A donor in a parabolic dot and a tilted magnetic field

The dot has frequency 0.5 along an axis at sin²θ = 0.5 to z, and 2 across it, and B = 2 lies along z. In effective atomic units and without spin, H = ½(p + A)² + 1.0625x² + 2y² + 1.0625z² − 1.875xz − 1/r, with A = (−y, x, 0). Enclose E, the lowest level with even parity under inversion, in the 3D continuum.

Bounds, including intermediate ones, are rounded outwards (lower ones down, upper ones up). Gaps and percentages come from the printed numbers.

Expanded, H = H₀ − 1/r with H₀ = ½p² + 1.5625x² + 2.5y² + 1.0625z² − 1.875xz + L_z. Its normal modes have Ω⁶ − 12.25Ω⁴ + 26.5Ω² − 4 = 0, or Ω = 0.40382, 1.6063 and 3.0833. So its spectrum in the sector starts at E₀ ≈ 2.547.

By the diamagnetic inequality, 0.25(p + A)² − 1/r ≥ −0.5/0.5. The rest of H is at least 1.700, so E ≥ 0.700. Giving 0.155p² to the attraction puts its level n = 1 at −0.5/0.31. Then H₀ − 0.155p² has Ω⁶ − 9.0725Ω⁴ + 12.31Ω² − 0.05283 = 0, or Ω = 0.06561, 1.287 and 2.723, so it's at least 2.037. Together, E ≥ 0.424. From above, the trial function e^(−λr) with nℓ, m = 1s, 0 has ⟨H⟩ = 0.5λ² − λ + 5.125/λ², and λ = 2.1 gives E ≤ 1.268.

To prove E ≥ ε, show that H − ε has no negative eigenvalue. For a share t of the kinetic energy, write H − ε = [t(p² + λ²)/2 − 1/r] + W. The bracket is diagonal in the Sturmians, which are Coulomb functions with the common exponent λ and ⟨1/r⟩ = 1. Its entries are tλn − 1, with n = radial nodes + ℓ + 1, so only the first few are negative. If W ≥ 0, then W ≥ WP(PWP)⁻¹PW for any projector P (Aronszajn), and with P on a few Sturmians that leaves a finite matrix. For one function φ, with w = ⟨s, Wφ⟩ on each Sturmian s, the determinant changes sign, so that one negative eigenvalue is lifted, if ⟨φ, Wφ⟩ + Σw²/(tλn − 1) < 0. Sturmians left out of a table have w = 0.

Take t = 0.274, λ = 3 and ε = 0.884. Then H₀ − 0.137p² has Ω⁶ − 9.4415Ω⁴ + 13.6696Ω² − 0.274473 = 0, or Ω = 0.14271, 1.3263 and 2.7681, so it's at least 2.1185. That is at least ε + tλ²/2 = 2.117, so W ≥ 0. For the single Sturmian φ with nℓ, m = 1s, 0, which L_z annihilates,
  Wφ = [2.178/r − 5.384 + 1.5625x² + 2.5y² + 1.0625z² − 1.875xz]φ.
The table has each operator's element between s and φ at λ = 1. By scaling, w is their sum with the weights −5.384/3 ≈ −1.79467, 1.5625/3³ ≈ 0.0578704, 2.5/3³ ≈ 0.0925926, 1.0625/3³ ≈ 0.0393519 and −1.875/3³ ≈ −0.0694444, plus 2.178 for s = φ.
s (nℓ, m) | overlap | x² | y² | z² | xz | w | tλn − 1 | w²/(tλn − 1)
1s, 0 | 1 | 1 | 1 | 1 | 0 | 0.57314 | −0.178 | −1.8454
2s, 0 | −√2/2 | −3√2/2 | −3√2/2 | −3√2/2 | 0 | 0.86637 | 0.644 | 1.1655
3s, 0 | 0 | √3 | √3 | √3 | 0 | 0.32877 | 1.466 | 0.073731
3d, 2 | 0 | 3/2 | −3/2 | 0 | 0 | −0.052083 | 1.466 | 0.00185
3d, 1 | 0 | 0 | 0 | 0 | −3/2 | 0.10417 | 1.466 | 0.0074020
3d, 0 | 0 | −√6/2 | −√6/2 | √6 | 0 | −0.087887 | 1.466 | 0.00527
3d, −1 | 0 | 0 | 0 | 0 | 3/2 | −0.10417 | 1.466 | 0.0074020
3d, −2 | 0 | 3/2 | −3/2 | 0 | 0 | −0.052083 | 1.466 | 0.00185
4s, 0 | 0 | −1/2 | −1/2 | −1/2 | 0 | −0.094907 | 2.288 | 0.00394
4d, 2 | 0 | −√6/4 | √6/4 | 0 | 0 | 0.021263 | 2.288 | 1.98e-4
4d, 1 | 0 | 0 | 0 | 0 | √6/4 | −0.042526 | 2.288 | 7.90e-4
4d, 0 | 0 | 1/2 | 1/2 | −1 | 0 | 0.035880 | 2.288 | 5.63e-4
4d, −1 | 0 | 0 | 0 | 0 | −√6/4 | 0.042526 | 2.288 | 7.90e-4
4d, −2 | 0 | −√6/4 | √6/4 | 0 | 0 | 0.021263 | 2.288 | 1.98e-4
The last column and ⟨φ, Wφ⟩ = 0.57314 add up to −0.0028 < 0. That lifts the bracket's only negative entry, so E ≥ 0.884.

A mixture φ = Σ c·s does better, at t = 0.17, λ = 4 and ε = 0.92. Then H₀ − 0.085p² has Ω⁶ − 10.5075Ω⁴ + 18.020Ω² − 1.2255 = 0, or Ω = 0.26631, 1.4366 and 2.8936, so it's at least 2.2982. That covers ε + tλ²/2 = 2.28. With ⟨X⟩ for ⟨s, Xφ⟩ at λ = 4,
  w = ⟨s, Wφ⟩ = 3.32·n·c − 8.92⟨1⟩ + 1.5625⟨x²⟩ + 2.5⟨y²⟩ + 1.0625⟨z²⟩ − 1.875⟨xz⟩, as L_z annihilates φ.
s (nℓ, m) | c | ⟨1⟩ | ⟨x²⟩ | ⟨y²⟩ | ⟨z²⟩ | ⟨xz⟩ | w | tλn − 1 | w²/(tλn − 1)
1s, 0 | 6 | 1.8536 | 0.16004 | 0.16004 | 0.16004 | 0 | 4.206 | −0.32 | −55.28
2s, 0 | −2 | −2.0607 | −0.41762 | −0.41762 | −0.41762 | 0 | 2.961 | 0.36 | 24.35
3s, 0 | 0 | 0.6124 | 0.4686 | 0.4686 | 0.4686 | 0 | −3.061 | 1.04 | 9.009
3d, 2 | 0 | 0 | 0.3064 | −0.3064 | 0 | 0 | −0.2873 | 1.04 | 0.079
3d, 1 | 0 | 0 | 0 | 0 | 0 | −0.3064 | 0.5745 | 1.04 | 0.3174
3d, 0 | 0 | 0 | −0.25014 | −0.25014 | 0.50027 | 0 | −0.4847 | 1.04 | 0.2259
3d, −1 | 0 | 0 | 0 | 0 | 0 | 0.3064 | −0.5745 | 1.04 | 0.3174
3d, −2 | 0 | 0 | 0.3064 | −0.3064 | 0 | 0 | −0.2873 | 1.04 | 0.079
4s, 0 | 0 | 0 | −0.2457 | −0.2457 | −0.2457 | 0 | −1.259 | 1.72 | 0.9216
4d, 2 | 0 | 0 | −0.2198 | 0.2198 | 0 | 0 | 0.2061 | 1.72 | 0.025
4d, 1 | 0 | 0 | 0 | 0 | 0 | 0.2198 | −0.4121 | 1.72 | 0.099
4d, 0 | 0 | 0 | 0.17946 | 0.17946 | −0.35892 | 0 | 0.3477 | 1.72 | 0.070
4d, −1 | 0 | 0 | 0 | 0 | 0 | −0.2198 | 0.4121 | 1.72 | 0.099
4d, −2 | 0 | 0 | −0.2198 | 0.2198 | 0 | 0 | 0.2061 | 1.72 | 0.025
5s, 0 | 0 | 0 | 0.04941 | 0.04941 | 0.04941 | 0 | 0.2532 | 2.4 | 0.027
5d, 2 | 0 | 0 | 0.05063 | −0.05063 | 0 | 0 | −0.04747 | 2.4 | 9.4e-4
5d, 1 | 0 | 0 | 0 | 0 | 0 | −0.05063 | 0.09493 | 2.4 | 0.0038
5d, 0 | 0 | 0 | −0.04134 | −0.04134 | 0.08268 | 0 | −0.08010 | 2.4 | 0.0027
5d, −1 | 0 | 0 | 0 | 0 | 0 | 0.05063 | −0.09493 | 2.4 | 0.0038
5d, −2 | 0 | 0 | 0.05063 | −0.05063 | 0 | 0 | −0.04747 | 2.4 | 9.4e-4
Here Σ cw = 19.31 and the last column sums to −19.62. Their total is negative, so E ≥ 0.92.

Now P takes all Sturmians with n ≤ N. The upper bound is Rayleigh–Ritz's in the same shells, with its own λ, and both are checked in interval arithmetic.
N | functions | λ | t | lower | upper | gap/binding | seconds, given λ
1 | 1 | 2.8 | 0.3 | 0.887 | 1.27 | 0.24 | 0.02
2 | 2 | 3.5 | 0.21 | 0.946 | 1.10 | 0.098 | 0.02
3 | 8 | 3 | 0.262 | 0.954 | 1.006 | 0.033 | 0.03
5 | 29 | 3 | 0.259 | 0.9765 | 0.9828 | 0.0040 | 0.04
7 | 72 | 5 | 0.1125 | 0.97966 | 0.98058 | 5.9e-4 | 0.1
10 | 190 | 5 | 0.1124 | 0.980176 | 0.980219 | 2.7e-5 | 0.7
14 | 504 | 5 | 0.1124 | 0.9801966 | 0.9801980 | 8.9e-7 | 6
With E₀ ≈ 2.54670708, the binding energy obeys 1.5665090 ≤ E₀ − E ≤ 1.5665105, and relative gaps use its lower end. The earlier lower bounds fall short of the best upper one by 18% (diamagnetic inequality), 36% (shared kinetic energy), 6.1% (one-function projection) and 3.8% (mixture). For a host like ZnSe (mass 0.16, permittivity 9) the energy unit is 53.8 meV, so this level lies about 84.3 meV below E₀ at 149 T.

Keeping only the lowest angular momenta, at N = 10 and the same λ, with t searched afresh:
max ℓ | its weight in ψ at N = 14 (uncertified) | lower | upper
0 | 0.9712 | 0.959 | 1.057
2 | 0.0271 | 0.9786 | 0.9864
4 | 0.0015 | 0.98003 | 0.98088
6 | 1.2e-4 | 0.980172 | 0.980292

The best Ritz function's moments (uncertified), with the first trial's in brackets, are ⟨1/r⟩ ≈ 1.84 (2.10), ⟨x²⟩ ≈ 0.243 (0.227), ⟨y²⟩ ≈ 0.172 (0.227), ⟨z²⟩ ≈ 0.268 (0.227), ⟨xz⟩ ≈ 0.0715 (0) and ⟨L_z⟩ ≈ −0.0207 (0).

Varying B:
B | E₀ | binding at least | at most
0.7 | 2.289 | 1.4917 | 1.4918
1.4 | 2.402 | 1.5252 | 1.5253
2 | 2.547 | 1.5665 | 1.5666
2.8 | 2.792 | 1.6320 | 1.6321

The sector's lowest level of H + gz² is concave in g, and its slope is the mean ⟨z²⟩. So the chords between lower bounds at ±g and E ≤ 0.9801980 enclose that mean.
g | lower at g | lower at −g | mean ≥ | ≤
0.04 | 0.9908066 | 0.9693626 | 0.2652 | 0.2709
0.004 | 0.9812673 | 0.9791232 | 0.2673 | 0.2687
0.0004 | 0.9803043 | 0.9800889 | 0.2657 | 0.2728